Density-matrix bounds for CNCHS as C1–N–C2 bends, (8e, 7o)

The model geometry is planar Cs, with these bond lengths in Å: C1–S 1.61; C1–N 1.36; C2–N 1.18; C1–H 1.10. Angles: C1–N–C2 180°, S–C1–N 125°, H–C1–N 112°. From there the angle C1–N–C2 is set to θ = 90°, 105°, 120°, 135°, 150°, 165° and 180°, the two arms turning rigidly in the molecular plane, so that the dihedral S–C1–N–C2 is 180°. At each point H is the Coulomb Hamiltonian of 8 electrons in the 7 natural orbitals of a ¹A′ CASSCF/def2-SVP solution, with 14 inner orbitals (13 a′, 1 a″) kept full. This finite model is defined by its integrals in double precision, and its lower bounds say nothing about the continuum.

Orbitals at 165° (Cs labels; main atomic weights):
1 (a′): on C2; C2 2s 66%, C2 2p 30%
2 (a″): π(C–N); N 2p 65%, C2 2p 25%
3 (a′): in-plane π(C2–N); N 2p 66%, C2 2p 31%
4 (a″): π(C1–S); S 3p 56%, C1 2p 36%
5 (a″): π*(C1–S); C1 2p 46%, S 3p 42%
6 (a′): in-plane π*(C2–N); C2 2p 66%, N 2p 30%
7 (a″): π*(C2–N); C2 2p 57%, N 2p 33%

E(θ) is H's lowest singlet eigenvalue, in millihartree (mEh) from −527.992 hartree. The correlation energy will mean its depth below the restricted Hartree–Fock solution of H that is reached from Φ, the closed-shell determinant of these orbitals with most weight in that state. How do the lower bounds hold up along this path, and do MP2 or coupled cluster fall below them?

Energy bounds are rounded outwards (lower ones down, upper ones up), and MP2, CCSD and CCSD(T) energies towards E. The bounds' gaps, and the percentages that follow, come from the printed numbers.

⟨H⟩ is linear in the one- and two-electron density matrices (the moments), so its minimum under conditions that every state obeys is a lower bound, here certified in interval arithmetic. The minimizing moments are called the optimum. With annihilators a, occupations n = a†a and their total N, ⟨B†B⟩ ≥ 0 for any linear combination B of monomials aa (D), a†a† (Q) or a†a (G). For aaa (T1) or a†aa (T2), the three-electron terms cancel in ⟨B†B + BB†⟩ ≥ 0. The moments are spin-invariant, and obey the sum rules ⟨X(N − 8)⟩ = ⟨XS_z⟩ = 0 for X = 1 or a†a.

Full CI gives the trial state Ψ (¹A′), which is numerically exact, so the gaps below are the lower bounds' own slack.
θ | natural occupations | weight of Φ | correlation energy | E ≤
90° | 1.99 1.97 1.95 1.89 0.10 0.06 0.04 | 0.90 | 87.8 | −14.523
105° | 1.98 1.96 1.95 1.89 0.11 0.06 0.05 | 0.89 | 97.6 | −51.241
120° | 1.98 1.95 1.95 1.89 0.11 0.06 0.06 | 0.89 | 104 | −76.487
135° | 1.98 1.95 1.94 1.89 0.11 0.06 0.06 | 0.89 | 106 | −92.700
150° | 1.98 1.95 1.95 1.89 0.12 0.06 0.05 | 0.89 | 106 | −102.053
165° | 1.98 1.95 1.95 1.89 0.12 0.06 0.05 | 0.89 | 105 | −106.556
180° | 1.98 1.95 1.95 1.89 0.12 0.06 0.05 | 0.89 | 104 | −107.753

Lower bounds, with each gap as a share of the correlation energy:
θ | DQ | DQG | DQG+T1 | DQG+T1+T2
90° | −250 (268%) | −26.25 (13%) | −17.78 (3.7%) | −14.877 (0.40%)
105° | −366 (322%) | −62.99 (12%) | −55.06 (3.9%) | −51.757 (0.53%)
120° | −439 (349%) | −88.04 (11%) | −80.52 (3.9%) | −77.123 (0.61%)
135° | −487 (372%) | −103.95 (11%) | −96.71 (3.8%) | −93.372 (0.63%)
150° | −516 (391%) | −113.00 (10%) | −105.95 (3.7%) | −102.719 (0.63%)
165° | −531 (404%) | −117.21 (10%) | −110.33 (3.6%) | −107.199 (0.61%)
180° | −535 (411%) | −118.17 (10%) | −111.46 (3.6%) | −108.383 (0.61%)
mean seconds | 0.07 | 0.1 | 0.3 | 2.0

Next is the DQG optimum, uncertified. An eigenvalue is the least value of a condition's mean square over B with coefficients of norm 1 (– if above −10⁻⁵).
θ | DQG gap | largest difference from Ψ's occupations | T1 eigenvalue | T2 eigenvalue | gap closed by T1
90° | 11.727 | 0.017 | −0.013 | −0.023 | 72%
105° | 11.749 | 0.021 | −0.013 | −0.023 | 67%
120° | 11.553 | 0.022 | −0.014 | −0.023 | 65%
135° | 11.25 | 0.023 | −0.013 | −0.022 | 64%
150° | 10.947 | 0.024 | −0.014 | −0.022 | 64%
165° | 10.654 | 0.025 | −0.013 | −0.022 | 65%
180° | 10.417 | 0.026 | −0.013 | −0.021 | 64%

At 90°, Ψ has the leading weights |2222000⟩ 0.904, |2220200⟩ 0.045, |2202020⟩ 0.011 (digits are occupations of that point's natural orbitals, in order). The DQG optimum violates T1, for example on orbitals 1 [on C2], 2 [mixed] and 7 [in-plane π*(C2–N)]. Take B₁ = a₂↓a₂↑a₁↑ and B₂ = a₇↓a₇↑a₁↑ (braces are anticommutators).
rounded mean of | Ψ | DQG
{B₁†, B₁} = n₁↑n₂↑n₂↓ + (1−n₁↑)(1−n₂↑)(1−n₂↓) = 1 − n₁↑ − n₂↑ − n₂↓ + n₁↑n₂↑ + n₁↑n₂↓ + n₂↑n₂↓ | 0.971 | 0.977
{B₂†, B₂} = n₁↑n₇↑n₇↓ + (1−n₁↑)(1−n₇↑)(1−n₇↓) | 0.009 | 0.005
{B₁†, B₂} = [n₁↑ + (1−n₁↑)]a†₂↑a†₂↓a₇↓a₇↑ = a†₂↑a†₂↓a₇↓a₇↑ | −0.078 | −0.091
In the last column the cross term's size exceeds the Cauchy–Schwarz limit √(0.977×0.005) = 0.070. For B = B₁ + 8B₂, ⟨B†B + BB†⟩ = 0.977 + 64×0.005 − 16×0.091 = −0.159, against 0.299 in Ψ. Alone, this 2×2 block, the better of two tried, gives E ≥ −26.01, closing 2.0% of the gap.

At 105°, where the DQG gap is largest in mEh, Ψ has the leading weights |2222000⟩ 0.894, |2220200⟩ 0.047, |2112011⟩ 0.014. The DQG optimum violates T2, for example on orbitals 1 [on C2], 2 [in-plane π(C2–N)], 3 [π(C–N)], 6 [π*(C2–N)] and 7 [in-plane π*(C2–N)]. Take B₁ = a†₆↓a₂↑a₁↑ and B₂ = a†₃↓a₇↑a₁↑.
rounded mean of | Ψ | DQG
{B₁†, B₁} = n₁↑n₂↑(1−n₆↓) + (1−n₁↑)(1−n₂↑)n₆↓ = n₆↓ + n₁↑n₂↑ − n₁↑n₆↓ − n₂↑n₆↓ | 0.952 | 0.959
{B₂†, B₂} = n₁↑(1−n₃↓)n₇↑ + (1−n₁↑)n₃↓(1−n₇↑) | 0.009 | 0.002
{B₁†, B₂} = [n₁↑ + (1−n₁↑)]a†₂↑a†₃↓a₇↑a₆↓ = a†₂↑a†₃↓a₇↑a₆↓ | −0.068 | −0.077
In the last column the cross term's size exceeds the Cauchy–Schwarz limit √(0.959×0.002) = 0.044. For B = B₁ + 9B₂, ⟨B†B + BB†⟩ = 0.959 + 81×0.002 − 18×0.077 = −0.265, against 0.457 in Ψ. Alone, this 2×2 block gives E ≥ −62.78, closing 1.8% of the gap.

That optimum also violates T1, for example on orbitals 1 [on C2], 5 [π*(C1–S)], 6 [π*(C2–N)] and 7 [in-plane π*(C2–N)]. Take B₁ = a₇↑a₆↑a₁↑ and B₂ = a₇↑a₅↑a₁↑.
rounded mean of | Ψ | DQG
{B₁†, B₁} = n₁↑n₆↑n₇↑ + (1−n₁↑)(1−n₆↑)(1−n₇↑) = 1 − n₁↑ − n₆↑ − n₇↑ + n₁↑n₆↑ + n₁↑n₇↑ + n₆↑n₇↑ | 0.004 | 0.002
{B₂†, B₂} = n₁↑n₅↑n₇↑ + (1−n₁↑)(1−n₅↑)(1−n₇↑) | 0.003 | 0.001
{B₁†, B₂} = [n₁↑n₇↑ − (1−n₁↑)(1−n₇↑)]a†₆↑a₅↑ = −(1 − n₁↑ − n₇↑)a†₆↑a₅↑ | −0.001 | −0.006
In the last column the cross term's size exceeds the Cauchy–Schwarz limit √(0.002×0.001) = 0.001. For B = B₁ + B₂, ⟨B†B + BB†⟩ = 0.002 + 0.001 − 2×0.006 = −0.009, against 0.005 in Ψ. Alone, this 2×2 block gives E ≥ −62.83, closing 1.4% of the gap.

At 165°, Ψ has the leading weights |2222000⟩ 0.890, |2220200⟩ 0.048, |2112011⟩ 0.015. The DQG optimum violates T1, for example on orbitals 1 [on C2], 3 [in-plane π(C2–N)] and 6 [in-plane π*(C2–N)]. Take B₁ = a₃↓a₃↑a₁↑ and B₂ = a₆↓a₆↑a₁↑.
rounded mean of | Ψ | DQG
{B₁†, B₁} = n₁↑n₃↑n₃↓ + (1−n₁↑)(1−n₃↑)(1−n₃↓) = 1 − n₁↑ − n₃↑ − n₃↓ + n₁↑n₃↑ + n₁↑n₃↓ + n₃↑n₃↓ | 0.956 | 0.961
{B₂†, B₂} = n₁↑n₆↑n₆↓ + (1−n₁↑)(1−n₆↑)(1−n₆↓) | 0.020 | 0.012
{B₁†, B₂} = [n₁↑ + (1−n₁↑)]a†₃↑a†₃↓a₆↓a₆↑ = a†₃↑a†₃↓a₆↓a₆↑ | −0.120 | −0.128
In the last column the cross term's size exceeds the Cauchy–Schwarz limit √(0.961×0.012) = 0.107. For B = B₁ + 6B₂, ⟨B†B + BB†⟩ = 0.961 + 36×0.012 − 12×0.128 = −0.143, against 0.236 in Ψ. Alone, this 2×2 block gives E ≥ −117.05, closing 1.5% of the gap.

That optimum also violates T2, for example on orbitals 1 [on C2], 2 [π(C–N)] and 6 [in-plane π*(C2–N)]. Take B₁ = a†₂↑a₆↑a₁↑ and B₂ = a†₂↓a₆↓a₁↑.
rounded mean of | Ψ | DQG
{B₁†, B₁} = n₁↑(1−n₂↑)n₆↑ + (1−n₁↑)n₂↑(1−n₆↑) = n₂↑ − n₁↑n₂↑ + n₁↑n₆↑ − n₂↑n₆↑ | 0.009 | 0.000
{B₂†, B₂} = n₁↑(1−n₂↓)n₆↓ + (1−n₁↑)n₂↓(1−n₆↓) | 0.009 | 0.000
{B₁†, B₂} = −[n₁↑ + (1−n₁↑)]a†₂↓a†₆↑a₆↓a₂↑ = −a†₂↓a†₆↑a₆↓a₂↑ | −0.002 | −0.005
In the last column B₁ has a mean square of about zero, which by Cauchy–Schwarz leaves no room for such a cross term. For B = B₁ + B₂, ⟨B†B + BB†⟩ = 0.000 + 0.000 − 2×0.005 = −0.010, against 0.014 in Ψ. Alone, this 2×2 block gives E ≥ −117.11, closing 0.9% of the gap.

MP2, CCSD (iterated from the CISD amplitudes) and CCSD(T) are floating-point values for the same H, on the restricted Hartree–Fock solution that Φ relaxes to.
θ | HOMO–LUMO gap (hartree) | MP2 | CCSD | CCSD(T)
90° | 0.47 | 14.0 | −12.5 | −14.08
105° | 0.47 | −21.1 | −48.5 | −50.70
120° | 0.46 | −46.4 | −73.5 | −75.92
135° | 0.46 | −63.2 | −89.8 | −92.13
150° | 0.46 | −73.2 | −99.3 | −101.49
165° | 0.46 | −78.1 | −103.8 | −105.99
180° | 0.46 | −79.5 | −105.0 | −107.18
All the values shown lie above the upper bounds, and so above E.

One point's lower bound and another's upper bound enclose E(90°) − E(180°), which the trial energies put at 93.23.
conditions | at least | at most | width over that
DQG | −26.25 − (−107.753) = 81.503 | −14.523 − (−118.17) = 103.647 | 24%
DQG+T1 | −17.78 − (−107.753) = 89.973 | −14.523 − (−111.46) = 96.937 | 7.5%
DQG+T1+T2 | −14.877 − (−107.753) = 92.876 | −14.523 − (−108.383) = 93.86 | 1.1%
DQG+T1+T2 proves that 180° is the lowest of these points in this orbital space, whereas DQG+T1 cannot rule out 165°.